Conditions for an energy difference from 2-RDM bounds: 6 electrons in 6 orbitals of the molecule CH₆N₂O (SMILES NCNO) with its C–N3 bond stretched to 3.50 Å

The molecule CH₆N₂O (SMILES NCNO, with its heavy atoms numbered from the left), with its C–N3 bond stretched from 1.46 to 3.50 Å. Bond lengths in Å: C–H8 1.09; O–H10 0.97. We keep 6 electrons in 6 atom-centred combinations of RHF/cc-pVDZ orbitals, and freeze the other 28. They are 1 = sp(O→H10), 2 = s(H10), 3 = sp(C→H8), 4 = s(H8), 5 = p(C→N3), 6 = p(N3→C).

H = Σ h_pq E_pq + ½ Σ (pq|rs)(E_pq E_rs − δ_qr E_ps), where E_pq = a_p†a_q + b_p†b_q, and a and b annihilate up and down electrons. Our bounds are for this finite model, defined by these rounded integrals, with h_pq = h_qp, (pq|rs) = (qp|rs) = (rs|pq) and all others zero. All energies are in millihartree.
h11 = −2252, h22 = −1550, h33 = −1854, h44 = −1539, h55 = −1620, h66 = −1619, h12 = −496, h13 = −1, h14 = 3, h15 = −23, h16 = 43, h23 = 1, h24 = 1, h25 = −14, h26 = 6, h34 = −431, h35 = −69, h36 = 11, h45 = 42, h56 = −35
(11|11) = 1071, (11|22) = 554, (11|33) = 119, (11|44) = 104, (11|55) = 149, (11|66) = 313, (22|22) = 768, (22|33) = 110, (22|44) = 97, (22|55) = 127, (22|66) = 242, (33|33) = 821, (33|44) = 503, (33|55) = 550, (33|66) = 169, (44|44) = 800, (44|55) = 344, (44|66) = 144, (55|55) = 525, (55|66) = 193, (66|66) = 626
(12|12) = 21, (15|15) = 2, (16|16) = 2, (26|26) = 1, (34|34) = 15, (35|35) = 56, (36|36) = 1, (45|45) = 6, (56|56) = 5
(11|12) = 5, (11|15) = 10, (11|16) = 11, (11|26) = −5, (11|34) = −1, (11|35) = 5, (11|36) = −1, (11|45) = 1, (11|46) = 2, (11|56) = −5, (22|12) = 44, (22|15) = 5, (22|16) = 3, (22|25) = −2, (22|26) = −4, (22|34) = −1, (22|35) = 4, (22|36) = −1, (22|45) = 1, (22|46) = 1, (22|56) = −1, (33|13) = −1, (33|15) = −1, (33|25) = −1, (33|26) = 2, (33|34) = 10, (33|35) = −4, (33|36) = −3, (33|45) = −2, (33|46) = −2, (33|56) = −18, (44|24) = −1, (44|26) = 1, (44|34) = 28, (44|35) = −11, (44|45) = −25, (44|46) = −8, (44|56) = −6, (55|12) = −1, (55|25) = −1, (55|26) = 2, (55|34) = −9, (55|35) = 10, (55|36) = −2, (55|45) = 10, (55|56) = −12, (66|15) = −1, (66|16) = −3, (66|25) = 1, (66|26) = −1, (66|35) = 9, (66|45) = 4, (66|46) = 2, (66|56) = 3
(15|16) = −1, (16|56) = −1, (34|35) = −1, (34|45) = −4, (34|56) = 1, (35|36) = −4, (35|45) = 2, (35|46) = 1, (35|56) = 4, (45|46) = 1, (45|56) = 1

Let Δ be the energy of the lowest doublet with 7 electrons less that of the lowest singlet with 6, which is the energy of attaching an electron within these orbitals. The difference of two lower bounds only estimates Δ. A rigorous window takes each lower bound against the other state's upper bound, so its width is the sum of the two gaps. Which conditions narrow it? The variational 2-RDM (two-electron reduced density matrix) lower bound, or bootstrap, is a semidefinite program. Its unknowns are the one- and two-body moments (expectation values), and it minimizes ⟨H⟩ under conditions that the true state meets. The moments that it finds, the minimizer, need not be those of any state. They can be taken real, and averaged over spin rotations. For an open shell, averaging over rotations makes the program smaller but the bound weaker. We start with the sum rules ⟨N⟩ = 6, ⟨E_pq N⟩ = 6⟨E_pq⟩ and ⟨S²⟩ = 0 for the singlet, or ⟨N⟩ = 7, ⟨E_pq N⟩ = 7⟨E_pq⟩ and ⟨S²⟩ = ¾ for the doublet, and with ⟨O†O⟩ ≥ 0 for every O that removes two electrons (the P condition), adds two (Q) or moves one (G). At each step we try further conditions, going on to larger ones, up to a limit, if none gains much. We shortlist them by their results, and from that list keep for both states the cheapest that narrows the window at least nine tenths as much as the best. Where a cost differs between the states we give the larger.

For orbital 1, say, α1 = a1†a1, β1 = b1†b1, α1′ = 1 − α1, n1 = E11, m1 = 2 − n1, q1 = n1 − 1, S1 is its spin, and z1 and s1 project on zero and single occupation. Numbers are computed in floating point unless they are called proved. Proved bounds are rounded outwards. Unproved energies and gains can be off by 1 in their last digit, as we round them so that they add up. Working uses the printed numbers, an expectation value given without working uses the unrounded moments, and a 0 may be a small number rounded.

The upper bounds come from trial states. Their main configurations are given as the number of electrons in each orbital, with their weights rounded down.
With 6 electrons, the lowest singlet eigenvector is at −8349.296, with 111111 25.2%, 201111 20.4%, 112011 10.7%, 202011 8.6%, 110211 7.1%, 200211 5.7%.
With 7 electrons, the lowest doublet eigenvector is at −8251.665, with 111112 25.5%, 201112 18.1%, 112012 10.1%, 110212 7.7%, 202012 7.1%, 200212 5.4%.
They put Δ at 97.631.

Step 1. P, Q and G leave gaps of 2.349 and 1.572. So the difference of the two lower bounds has an error of +0.777, and the window on Δ has width 3.921.

We look at the singlet. We show a few of the moments, rounded, in units of 10⁻⁵. We mostly pick ones that differ a lot from the trial state's, or that a test below depends on.
moment | meaning | trial state | minimizer
S2·S5 | spin correlation of s(H10) and p(C→N3) | −464 | −867
S3·S4 | spin correlation of sp(C→H8) and s(H8) | −43145 | −43607
S3·S5 | spin correlation of sp(C→H8) and p(C→N3) | 1764 | 2733
S3·S6 | spin correlation of sp(C→H8) and p(N3→C) | −2089 | −2952
S4·S6 | spin correlation of s(H8) and p(N3→C) | 1313 | 2182
E53² | a pair from sp(C→H8) to p(C→N3) | −332 | −944
E65q2 | an electron from p(C→N3) to p(N3→C), times excess electrons in s(H10) | −22196 | −23446
Against the trial state, the minimizer changes the terms of H that move no electrons by −4.43. Among the others, it saves most on moving a pair from sp(C→H8) to p(C→N3) (−0.34), then an electron from p(C→N3) to p(N3→C) (−0.33), then two electrons from sp(C→H8) to p(C→N3) and p(N3→C) (−0.16).

To find the numbered tests, we scan thousands of simple inequalities at the minimizer, and pick a few that it breaks, favouring short ones with a large estimated gain.

(1) X = α1 + α2 + α6 − β3 − β4 takes integer values, so X(X − 1) ≥ 0.
⟨½X(X − 1)⟩ = ⟨β3 + β4 + α1α2 − α1β3 − α1β4 + α1α6 − α2β3 − α2β4 + α2α6 + β3β4 − β3α6 − β4α6⟩ = 55211 + 45177 + 131 − 36914 − 30253 + 36465 − 18232 − 14863 + 18439 + 447 − 31928 − 23782 = −102, which is impossible. The trial state gives 28.4. Mixing in 102/130.4 ≈ 78% of the trial state would repair it, so alone it can close at most that much of the gap.

Erdahl's T2 condition is ⟨O†O + OO†⟩ ≥ 0 for any sum O of products of a creator followed by two annihilators. The three-body terms cancel.
(2) This tests the amplitude for moving an electron from p(C→N3) to p(N3→C) with the T2 operators u = b5†a1a2, v = b5†a5a6 and w = b6†a1a2, writing (u,v) for ⟨u†v + vu†⟩.
(u,u) = ⟨α1α2β5′ + α1′α2′β5⟩ = ⟨β5 + α1α2 − α1β5 − α2β5⟩ = 44523 + 131 − 29783 − 14838 = 33
(v,v) = ⟨α5β5′α6 + α5′β5α6′⟩ = ⟨β5 − α5β5 + α5α6 − β5α6⟩ = 44523 − 2467 + 294 − 42047 = 303
(w,w) = ⟨α1α2β6′ + α1′α2′β6⟩ = ⟨β6 + α1α2 − α1β6 − α2β6⟩ = 55197 + 131 − 36972 − 18034 = 322
(u,v) = ⟨a5†a6†a2a1⟩ = 152
(u,w) = ⟨b6†b5 − b6†b5α1 − b6†b5α2⟩ = 32688 − 21728 − 10521 = 439
(v,w) = 0
For O = 2u − v − w, (O,O) = 4(33) + 303 + 322 − 4(152) − 4(439) + 2(0) = −1607, which is impossible. The trial state gives 203.

We look at the doublet.
moment | meaning | trial state | minimizer
s2 | s(H10) singly occupied | 53336 | 53373
q1m6 | excess electrons in sp(O→H10) times holes in p(N3→C) | 6065 | 6371
S3·S5 | spin correlation of sp(C→H8) and p(C→N3) | 2087 | 3578
S4·S5 | spin correlation of s(H8) and p(C→N3) | −2466 | −3906
E53² | a pair from sp(C→H8) to p(C→N3) | −254 | −739
Against the trial state, the minimizer changes the terms of H that move no electrons by −2.58. Among the others, it saves most on moving a pair from sp(C→H8) to p(C→N3) (−0.27), then an electron from p(N3→C) to p(C→N3) (−0.15), then an electron from p(N3→C) to sp(O→H10) (−0.13).

(3) X = m6 − q1 − q2, or 4 less the electrons in sp(O→H10), s(H10) and p(N3→C), takes integer values, so X² ≥ X.
⟨X⟩ = ⟨m6 − q1 − q2⟩ = 17946 − 30186 − (−29594) = 17354
⟨X²⟩ = ⟨2 + m6 − s1 − s2 + 2 z6 + 2 q1q2 − 2 q1m6 − 2 q2m6⟩ = 200000 + 17946 − 53097 − 53373 + 2(19) + 2(−46314) − 2(6371) − 2(−5556) = 17256
⟨½X(X − 1)⟩ = ½(17256) − ½(17354) = −49, which is impossible. The trial state gives 2.

T1 is like T2, but for products of three annihilators. T2′ extends T2 by letting each of its two squares add its own single annihilators, on any of the same orbitals, to O. Braces limit O to some orbitals. Three sets in braces give the orbitals for each of O's three factors. Doublet or quartet limits O to that spin. We can ask that a few orbitals have a positive reduced density matrix, with only the electron numbers and spins that the other orbitals can complete. Its higher moments are new unknowns, shared with any other condition on those orbitals.
A condition's cost is its number of Lagrange multipliers: one for an equation or inequality, and r(r + 1)/2 for each spin block with r rows, which makes 2034 for P, Q and G. Its gain is the rise in the bound when we add it and solve again.
To search for good orbitals for a type of condition, we estimate the gains of many choices for one state, solve with up to three of the most promising, and list the best for that state. Other candidates may just take the orbitals of a numbered test. In all we solve with 12 conditions, and list 7.
condition | cost | singlet's gain | doublet's gain | error | width
(1) alone | 1 | 0.303 | 0.000 | +0.474 | 3.618
(3) alone | 1 | 0.000 | 0.077 | +0.854 | 3.844
(2) with any coefficients | 6 | 0.484 | 0.000 | +0.293 | 3.437
T1 on {3,4,5} | 37 | 1.518 | 0.670 | −0.071 | 1.733
T2′ on {6}†{3}{4} | 37 | 0.145 | 0.000 | +0.632 | 3.776
quartet T2 on {3,4,5} | 45 | 0.496 | 0.485 | +0.766 | 2.940
density matrix of {1,2,6} | 105 | 0.536 | 0.128 | +0.369 | 3.257
We keep T1 on {3,4,5}, and the gaps become 0.831 and 0.902.

Step 2. The doublet has the larger gap.
moment | meaning | trial state | minimizer
q4 | excess electrons in s(H8) | −3276 | −3122
S1·S5 | spin correlation of sp(O→H10) and p(C→N3) | 87 | 362
S3·S5 | spin correlation of sp(C→H8) and p(C→N3) | 2087 | 2677
S4·S5 | spin correlation of s(H8) and p(C→N3) | −2466 | −3152
E56 | an electron from p(N3→C) to p(C→N3) | 37191 | 37599

The negative eigenvalues of the whole T1 matrix, over spin orbitals, add up to −2351 in those units, with most weight on products of the orbitals 345 (16%), 125 (11%), 234 (9%) and 334 (5%). Those of T2 add up to −9940, led by 5†34 (5%), 4†34 (4%), 3†34 (4%) and 3†35 (4%).

(4) This tests the amplitude for moving an electron from p(N3→C) to s(H10) with the T2 operators u = a5†a1a2 and v = a5†a1a6.
(u,u) = ⟨α1α2α5′ + α1′α2′α5⟩ = ⟨α5 + α1α2 − α1α5 − α2α5⟩ = 57815 + 364 − 37859 − 20083 = 237
(v,v) = ⟨α1α5′α6 + α1′α5α6′⟩ = ⟨α1 − α1α5 − α1α6′ + α5α6′⟩ = 65092 − 37859 − 6124 + 8705 = 29814
(u,v) = ⟨a2†a6α1 − a2†a6α5⟩ = 4552 − 1701 = 2851
For O = 11u − v, (O,O) = 121(237) + 29814 − 22(2851) = −4231, which is impossible. The trial state gives 2431. So alone it can close at most 4231/6662 ≈ 64% of the gap.

(5) X = q3 + q4, the electrons in sp(C→H8) and s(H8) less 2, takes integer values, so X² ≥ X.
⟨X⟩ = ⟨q3 + q4⟩ = 4828 + (−3122) = 1706
⟨X²⟩ = ⟨2 − s3 − s4 + 2 q3q4⟩ = 200000 − 58543 − 58828 + 2(−40475) = 1679
⟨½X(X − 1)⟩ = ½(1679) − ½(1706) = −13.5, which is impossible. The trial state gives 31.

We solve with 12 conditions, and list 7.
condition | cost | singlet's gain | doublet's gain | error | width
(4) alone | 1 | 0.000 | 0.021 | −0.050 | 1.712
T2 on {5}†{1}{2,6} | 13 | 0.000 | 0.042 | −0.029 | 1.691
density matrix of {3,4} | 15 | 0.000 | 0.004 | −0.067 | 1.729
(5) for every choice of orbitals | 15 | 0.000 | 0.004 | −0.067 | 1.729
quartet T2 on {3,4,5} | 45 | 0.045 | 0.292 | +0.176 | 1.396
quartet T2 on {3,4,5,6}†{3,5}{4,5} | 78 | 0.180 | 0.452 | +0.201 | 1.101
T2′ on {1,2} | 81 | 0.000 | 0.000 | −0.071 | 1.733
We keep quartet T2 on {3,4,5,6}†{3,5}{4,5}, and the gaps become 0.651 and 0.450. The window is narrower, but the two errors cancel less well than before.

Step 3. The singlet has the larger gap. The unit is now 10⁻⁴.
moment | meaning | trial state | minimizer
S1·S5 | spin correlation of sp(O→H10) and p(C→N3) | 8 | 52
S2·S5 | spin correlation of s(H10) and p(C→N3) | −46 | −92
S2·S6 | spin correlation of s(H10) and p(N3→C) | 24 | 71
E65 | an electron from p(C→N3) to p(N3→C) | 6517 | 6530
E65q2 | an electron from p(C→N3) to p(N3→C), times excess electrons in s(H10) | −2220 | −2253

(6) This tests the amplitude for moving two electrons from sp(O→H10) and p(C→N3) to p(N3→C) with the T2 operators u = b5†a1a2, v = b6†a1a2 and w = b5†a2a6.
(u,u) = ⟨α1α2β5′ + α1′α2′β5⟩ = ⟨β5 + α1α2 − α1β5 − α2β5⟩ = 9
(v,v) = ⟨α1α2β6′ + α1′α2′β6⟩ = ⟨β6 + α1α2 − α1β6 − α2β6⟩ = 27
(w,w) = ⟨α2β5′α6 + α2′β5α6′⟩ = ⟨β5 − α2β5 + α2α6 − β5α6⟩ = 603
(u,v) = ⟨b6†b5 − b6†b5α1 − b6†b5α2⟩ = 10
(u,w) = ⟨−a6†a1α2 + a6†a1β5⟩ = 29
(v,w) = ⟨a6†b6†b5a1⟩ = −106
For O = 5u − 5v − w, (O,O) = 25(9) + 25(27) + 603 − 50(10) − 10(29) + 10(−106) = −347, which is impossible. The trial state gives 39.

We solve with 22 conditions, and list 9.
condition | cost | singlet's gain | doublet's gain | error | width
(6) alone | 1 | 0.045 | 0.000 | +0.156 | 1.056
T1 on {1,2,6} | 37 | 0.041 | 0.025 | +0.185 | 1.035
quartet T2 on {1,2,6} | 45 | 0.002 | 0.004 | +0.203 | 1.095
quartet T2 on {5,6}†{1,5,6}{2,5,6} | 78 | 0.090 | 0.000 | +0.111 | 1.011
T2′ on {1,2} | 81 | 0.000 | 0.000 | +0.201 | 1.101
T2′ on {5,6}†{3,4}{3,4} | 139 | 0.024 | 0.000 | +0.177 | 1.077
T2 on {3,4,5,6}†{3,4}{3,4} | 146 | 0.041 | 0.000 | +0.160 | 1.060
T1 on {3,4,5,6} | 220 | 0.194 | 0.152 | +0.159 | 0.755
T2′ on {5,6}†{3,4}{3,4,6} | 321 | 0.041 | 0.000 | +0.160 | 1.060
We keep T1 on {3,4,5,6}, and the gaps become 0.457 and 0.298.

Step 4. The singlet has the larger gap.
moment | meaning | trial state | minimizer
S1·S5 | spin correlation of sp(O→H10) and p(C→N3) | 8 | 50
S1·S6 | spin correlation of sp(O→H10) and p(N3→C) | −38 | −82
S2·S6 | spin correlation of s(H10) and p(N3→C) | 24 | 66
E61 | an electron from sp(O→H10) to p(N3→C) | −799 | −815
E65 | an electron from p(C→N3) to p(N3→C) | 6517 | 6530

We solve with 23 conditions, and list 10.
condition | cost | singlet's gain | doublet's gain | error | width
T2′ on {1,2} | 81 | 0.000 | 0.000 | +0.159 | 0.755
T1 on {1,2,5,6} | 220 | 0.081 | 0.047 | +0.125 | 0.627
quartet T2 on {1,2,4,6}†{1,5,6}{2,5,6} | 300 | 0.057 | 0.013 | +0.115 | 0.685
quartet T2 on {1,2,5,6} | 300 | 0.070 | 0.020 | +0.109 | 0.665
quartet T2 on {3,4,5,6} | 300 | 0.013 | 0.064 | +0.210 | 0.678
density matrices of {1,2,5}, {1,2,6} and {3,4,5} | 315 | 0.103 | 0.178 | +0.234 | 0.474
quartet T2 on {2,3,5,6}†{1,4,5,6}{3,4,5,6} | 820 | 0.112 | 0.005 | +0.052 | 0.638
T1 on {1,3,4,5,6} | 875 | 0.146 | 0.053 | +0.066 | 0.556
density matrices of {1,2,5,6} and {1,4,5,6} | 1720 | 0.352 | 0.182 | −0.011 | 0.221
quartet T2 on {1,2,3,4,5,6}†{1,4,5,6}{2,4,5,6} | 1830 | 0.159 | 0.035 | +0.035 | 0.561
We keep the density matrices of {1,2,5,6} and {1,4,5,6}, and the gaps become 0.105 and 0.116.

For comparison, P, Q and G would leave 0.187 and 0.167 with all of T1 at a cost of 2695, or 0.005 and 0.008 with all of T2′ at a cost of 30201.

For the member of the multiplet with Sz = S, which S₊ annihilates, instead of the average over rotations, P, Q and G alone would cost 5772 and leave an energy gap of 0.145 for the doublet.

For the conditions that we kept, the Lagrange multipliers write H as a constant plus terms with nonnegative expectation values (a sum-of-squares certificate, too long to print). Rounding them and the trial states, checking in exact arithmetic and rounding the result outwards proves −8349.401 ≤ E(singlet) ≤ −8349.295 and −8251.782 ≤ E(doublet) ≤ −8251.665.
So 97.513 ≤ Δ ≤ 97.736.